Frustrating spins 1/2 on a strip of 6 edge-sharing triangles

All 8 sites have spin s = 1/2. H = Σ J Sᵢ·Sⱼ over 13 bonds:
J = 3 on 2–3, 3–4, 5–6, 6–7
J = 2 on 1–3, 3–5, 4–6, 6–8
J = x on 1–2, 2–4, 4–5, 5–7, 7–8
As x rises from 0, bound the first point x* at which the ground state's total spin changes.

Bounds are rounded outwards (lower ones down, upper ones up), and the intercepts and slopes of the states' lines are rounded up. Percentages come from the printed bounds.

Write H = A + xB. For x ≤ 0, Lieb–Mattis applies to the sublattices {1,2,4,5,7,8} and {3,6}, of spins 6×1/2 = 3 and 2×1/2 = 1, so S = 2. Let E be the lowest energy with S = 2, and F that of the other 4 sectors. Certified diagonalization (<0.1 s) gives, at x = 0:
S | multiplets | energy ≥ | slope ⟨B⟩ ≤
0 | 14 | −6.316 | 0.904
1 | 28 | −6.987 | 1.038
2 | 20 | −7.523 | 1.211
3 | 7 | −1.975 | 1.218
4 | 1 | 4.999 | 1.251

Split B into solvable pieces, with S(…) summing spins:
  S₂·S(1,4) ≥ −(1/2)×(1 + 1) = −1; likewise S₇·S(5,8)
  S₄·S₅ ≥ −(1/2)×(1/2 + 1) = −0.75
So B ≥ −2×1 − 0.75 = −2.75. By Weyl, F ≥ −6.987 − 2.75x while E's state at x = 0 gives E ≤ −7.522 + 1.211x, so x* ≥ 0.535/3.961 ≥ 0.135.

E and F are concave, so they lie above their chords and below their states' lines ⟨A⟩ + x⟨B⟩. The spin holds while one of E's lines is under F's chords, and has changed once one of F's lines is under E's chords. A coarse scan first finds the spin changed at x = 1, so start there.
x = 1: E ≥ −6.317 with line −7.515 + 1.2x, and F ≥ −6.46 (S = 0) with line −5.157 − 1.302x.
  −7.515 + 1.2x minus F's chord is −0.528 at 0 and 0.145 at 1, so x* ≥ 1×0.528/0.673 ≥ 0.78.
  −5.157 − 1.302x minus E's chord is 2.366 at 0 and −0.142 at 1, so x* ≤ 1×2.366/2.508 ≤ 0.944.
x = 0.9: E ≥ −6.437 with line −7.517 + 1.202x, and F ≥ −6.333 (S = 0) with line −5.219 − 1.236x.
  [0, 0.9] is safe: at worst, at 0.9, −6.435 < −6.333.
  −7.517 + 1.202x minus F's chord is −0.1022 at 0.9 and 0.145 at 1, so x* ≥ 0.9 + 0.1×0.1022/0.2472 ≥ 0.9413.
  −5.157 − 1.302x minus E's chord is 0.1082 at 0.9 and −0.142 at 1, so x* ≤ 0.9 + 0.1×0.1082/0.2502 ≤ 0.9433.

So 0.9413 ≤ x* ≤ 0.9433. The width is 0.21% of the lower end, and Weyl's bound reached 14% of that end. To first order in x, S = 1 would cross at (−6.987 + 7.523)/(1.211 − 1.038) ≈ 3.10. Classical spins start to cant near 0.889. Further diagonalization finds a ground state with S = 0 at x = 0.946, 1, 2, 3, 4, 6, 10 and 20.